Ranking 5 shapes of H₄³⁺

Shape I: Sites 1–4 are fixed in the xy plane at (0,0), (1,0), (1,1) and (2,1), in units of 1.6.
Shape II: Sites 1–4 are fixed at (0,0,0), (0,0,2), (1,1,1) and (2,2,2), in units of 1.6/√3.
Shape III: Sites 1–4 are fixed at (0,0,1), (1,1,0), (1,1,2) and (2,2,3), in units of 1.6/√3.
Shape IV: Sites 1–4 are fixed at (0,0,1), (1,0,0), (2,0,1) and (3,1,1), in units of 1.6/√2.
Shape V: Sites 1–4 are fixed at (0,0,0), (0,2,0), (1,1,0) and (2,1,1), in units of 1.6/√2.
Each site holds a proton. An electron in ℝ³ has H = −½Δ − Σ Zᵢ/rᵢ in atomic units, Zᵢ being the 4 charges and rᵢ its distances to them. How do I, II, III, IV and V rank by the ground energy E, and by E + U with the nuclear repulsion U?

Bounds are rounded outwards (lower ones down, upper ones up). Differences and the percentage come from the printed bounds.

First, each one's point group, its repulsion, and the upper bound from an atomic orbital exp(−Zᵢrᵢ) on the best site:
I (C₂h): U = 3/1.6 + 2/√5.12 + 1/√12.8 is in [3.038391, 3.038392]. Site 2 feels the potential 2/1.6 + 1/2.26 ≈ 1.69, and gives E ≤ −2.04.
II (Cs): U = 3/1.6 + 1/√(10.24/3) + 1/√(20.48/3) + 1/3.2 is in [3.111498, 3.111499]. Site 3 feels the potential 3/1.6 ≈ 1.88, and gives E ≤ −2.17.
III (Cs): U = 3/1.6 + 1/√(10.24/3) + 1/√(28.16/3) + 1/3.2 is in [3.055161, 3.055162]. Site 3 feels the potential 2/1.6 + 1/1.85 ≈ 1.79, and gives E ≤ −2.12.
IV (C₁): U = 3/1.6 + 1/√5.12 + 1/√7.68 + 1/√12.8 is in [2.957294, 2.957295]. Site 3 feels the potential 2/1.6 + 1/2.26 ≈ 1.69, and gives E ≤ −2.04.
V (Cs): U = 3/1.6 + 1/√5.12 + 2/√7.68 is in [3.038629, 3.038630]. Site 3 is as in II.

By Lieb's monotonicity theorem, E can't fall if none of the 6 distances shrinks.
E(I) ≤ E(IV): going from one to the other stretches R₂₄ from 2.26 to 2.77.

Write E = −k²/2. Relative to −½Δ + k²/2, each k/rᵢ has the eigenvalue 1/n on the nth shell of Sturmians (hydrogen orbitals with exponent k) about its site. Raising these to 1/(N+1) past shell N can only strengthen the attraction, and dropping them only weaken it, so finite matrices enclose E (Birman–Schwinger). The table has these enclosures, and how many of the 10 pairs they order.
N | I | II | III | IV | V | by E | by E+U | time
2 | [−2.53, −1.81] | [−2.57, −1.86] | [−2.55, −1.82] | [−2.50, −1.75] | [−2.54, −1.82] | 0 | 0 | 50 ms
4 | [−2.360, −2.285] | [−2.414, −2.348] | [−2.371, −2.286] | [−2.311, −2.225] | [−2.383, −2.326] | 2 | 0 | 60 ms
6 | [−2.345, −2.324] | [−2.401, −2.382] | [−2.355, −2.333] | [−2.295, −2.271] | [−2.370, −2.352] | 8 | 6 | 0.2 s
9 | [−2.3398, −2.3327] | [−2.3966, −2.3900] | [−2.3498, −2.3427] | [−2.2889, −2.2814] | [−2.3656, −2.3591] | 10 | 8 | 1.3 s

N = 9 leaves open I/III, IV/V in E + U. The ground state is invariant under its point group, and the same shells give a floor ρ under the second invariant level. So an invariant Gaussian trial function with variance σ² has Temple's E ≥ ⟨H⟩ − σ²/(ρ − ⟨H⟩).
I: 164 functions (2.5 s) give E ≤ ⟨H⟩ ≤ −2.3371608 and σ² ≤ 5.04×10⁻⁵; with ρ = −1.29, E(I) ≥ −2.3371608 − 5.04×10⁻⁵/1.0471608 ≥ −2.337209.
III: 328 functions (4.5 s) give E ≤ ⟨H⟩ ≤ −2.3471316 and σ² ≤ 4.57×10⁻⁵; with ρ = −1.79, E(III) ≥ −2.3471316 − 4.57×10⁻⁵/0.5571316 ≥ −2.347214.
IV: 452 functions (5.1 s) give E ≤ ⟨H⟩ ≤ −2.2860796 and σ² ≤ 3.63×10⁻⁵; with ρ = −1.79, E(IV) ≥ −2.2860796 − 3.63×10⁻⁵/0.4960796 ≥ −2.286153.
V: 277 functions (3.4 s) give E ≤ ⟨H⟩ ≤ −2.3631731 and σ² ≤ 3.72×10⁻⁵; with ρ = −1.69, E(V) ≥ −2.3631731 − 3.72×10⁻⁵/0.6731731 ≥ −2.363229.

With the best bounds above, the differences in E are V − II in [0.0267, 0.0335], III − V in [0.01595, 0.01610], I − III in [0.00992, 0.01006] and IV − I in [0.05100, 0.05113]. So II < V < III < I < IV. The widest enclosure is 6.4% of the least difference between II and IV, 0.103847. Despite a smaller U, V binds the electron better than III. The differences in E + U are V − IV in [0.00418, 0.00432], I − V in [0.02572, 0.02584], III − I in [0.00671, 0.00685] and II − III in [0.0068, 0.0136]. So IV < V < I < III < II.